Making a bootstrap see the offset charge of a loop of three Josephson junctions

Superconducting islands 1 and 2 and the ground, 0, are joined by the junctions 1–0, 1–2 and 2–0. A junction of the default area, 1, has capacitance C and Josephson energy 0.5, in units of e²/2C. A further capacitance C joins each of 1–0 and 2–0. H = 4(n − g)ᵀc⁻¹(n − g) + V, where c is the capacitance matrix in units of C, nⱼ = −i ∂/∂φⱼ counts Cooper pairs, with no cut-off, the offset charges are g = (0.5, 0), and
  V = −0.5 cos φ₁ − 0.5 cos φ₂ − 0.5 cos(φ₁ − φ₂).
Bound the ground energy E₀.

Bounds, including those on the charging energy, ε and the shift, are rounded outwards (lower ones down, upper ones up). Gaps and percentages come from the printed numbers.

Here c = [3, −1; −1, 3], so the charging energy at g = 0 is 1.5n₁² + n₁n₂ + 1.5n₂². With the offsets it is 1.5n₁² + n₁n₂ + 1.5n₂² − 1.5n₁ − 0.5n₂ + 0.375. With uⱼ = exp(iφⱼ), n − g has the same commutators as n, so squares alone can't prove more than the ground energy at g = 0. But charges are integers, which makes each of these products P nonnegative:
  n₁(n₁ − 1), n₂(n₂ − 1), (n₁ + n₂)(n₁ + n₂ − 1), (n₁ − n₂)(n₁ − n₂ − 1)

Subtracting
  0.6n₁(n₁ − 1) + 0.1(n₁ + n₂)(n₁ + n₂ − 1)
leaves the charging energy 0.8n₁² + 0.8n₁n₂ + 1.4n₂² − 0.8n₁ − 0.4n₂ + 0.375, which is at least 0.175 for all real n. Its offset can only raise the energy, so E₀ ≥ 0.175 + min ε, where ε is the local energy of any exp F under 0.8n₁² + 0.8n₁n₂ + 1.4n₂² + V. Take
  F = 0.44 cos φ₁ + 0.26 cos φ₂ + 0.26 cos(φ₁ − φ₂)
  ∂₁F = −0.44 sin φ₁ − 0.26 sin(φ₁ − φ₂)
  ∂₂F = −0.26 sin φ₂ + 0.26 sin(φ₁ − φ₂)
  ε = −0.17208 − 0.2156 cos φ₁ − 0.18176 cos φ₂ + 0.07744 cos 2φ₁ + 0.04576 cos(φ₁ + φ₂) − 0.18176 cos(φ₁ − φ₂) + 0.04732 cos 2φ₂ + 0.04576 cos(2φ₁ − φ₂) + 0.0676 cos(φ₁ − 2φ₂) + 0.04732 cos(2φ₁ − 2φ₂)
A sum of squares proves ε ≥ −0.55, so E₀ ≥ −0.375. On the charge states (0, −1), (0, 0), (0, 1), (1, −1), (1, 0),
  H = [2.375, −0.25, 0, −0.25, 0; −0.25, 0.375, −0.25, −0.25, −0.25; 0, −0.25, 1.375, 0, −0.25; −0.25, −0.25, 0, 1.375, −0.25; 0, −0.25, −0.25, −0.25, 0.375],
and the vector (0.14, 1, 0.34, 0.36, 0.95) gives E₀ ≤ −0.071.

Level L imposes ⟨O†O⟩ ≥ 0 on products of up to L of V's exponentials, or up to L − 1 and one charge, and ⟨O†PO⟩ ≥ 0 on products of up to L − 1. The duals are checked exactly. The gap is the distance to the best upper bound, relative to the shift E₀(g) − E₀(0) ≈ 0.126.

L | free moments | lower bound without P | with P | gap | seconds
1 | 20 | −0.45 | −0.371 | 1.8 | 0.03
2 | 98 | −0.2871 | −0.1613 | 0.090 | 0.4
3 | 248 | −0.27671 | −0.15066 | 0.0055 | 8

A trial state with all |nⱼ| ≤ 15 gives E₀ ≤ −0.14997. At g = 0, the last bound without P and a similar trial state put E₀(0) in [−0.27671, −0.27645], so the shift lies in [0.12579, 0.12674]. At level 2 the heaviest term with P is about 0.68 O†PO, with P = n₁(n₁ − 1) and O ≈ 1 − 0.1u₁ − 0.1u₁⁻¹ − 0.1u₁u₂⁻¹ − 0.1u₁⁻¹u₂, rounded to tenths and without any smaller terms.

kept at level 2 (selected cases) | lower bound | part of the full gain
no P | −0.2871 | 0%
only ⟨P⟩ ≥ 0 | −0.2328 | 43.2%
only single islands' P | −0.1755 | 88.7%
only P = n₁(n₁ − 1) | −0.1755 | 88.7%
only P = n₂(n₂ − 1) | −0.2871 | 0%
only P = (n₁ + n₂)(n₁ + n₂ − 1) | −0.2110 | 60.5%
everything | −0.1613 | 100%

The last optimum without P has ⟨n⟩ = g, and its least ⟨P⟩ is ⟨n₁(n₁ − 1)⟩ = −0.14, which no integer charge allows.

As the first offset varies:

g₁ | E₀, from level 2 and a trial state
0 | [−0.288, −0.276]
0.1 | [−0.281, −0.267]
0.2 | [−0.257, −0.240]
0.3 | [−0.218, −0.202]
0.4 | [−0.179, −0.165]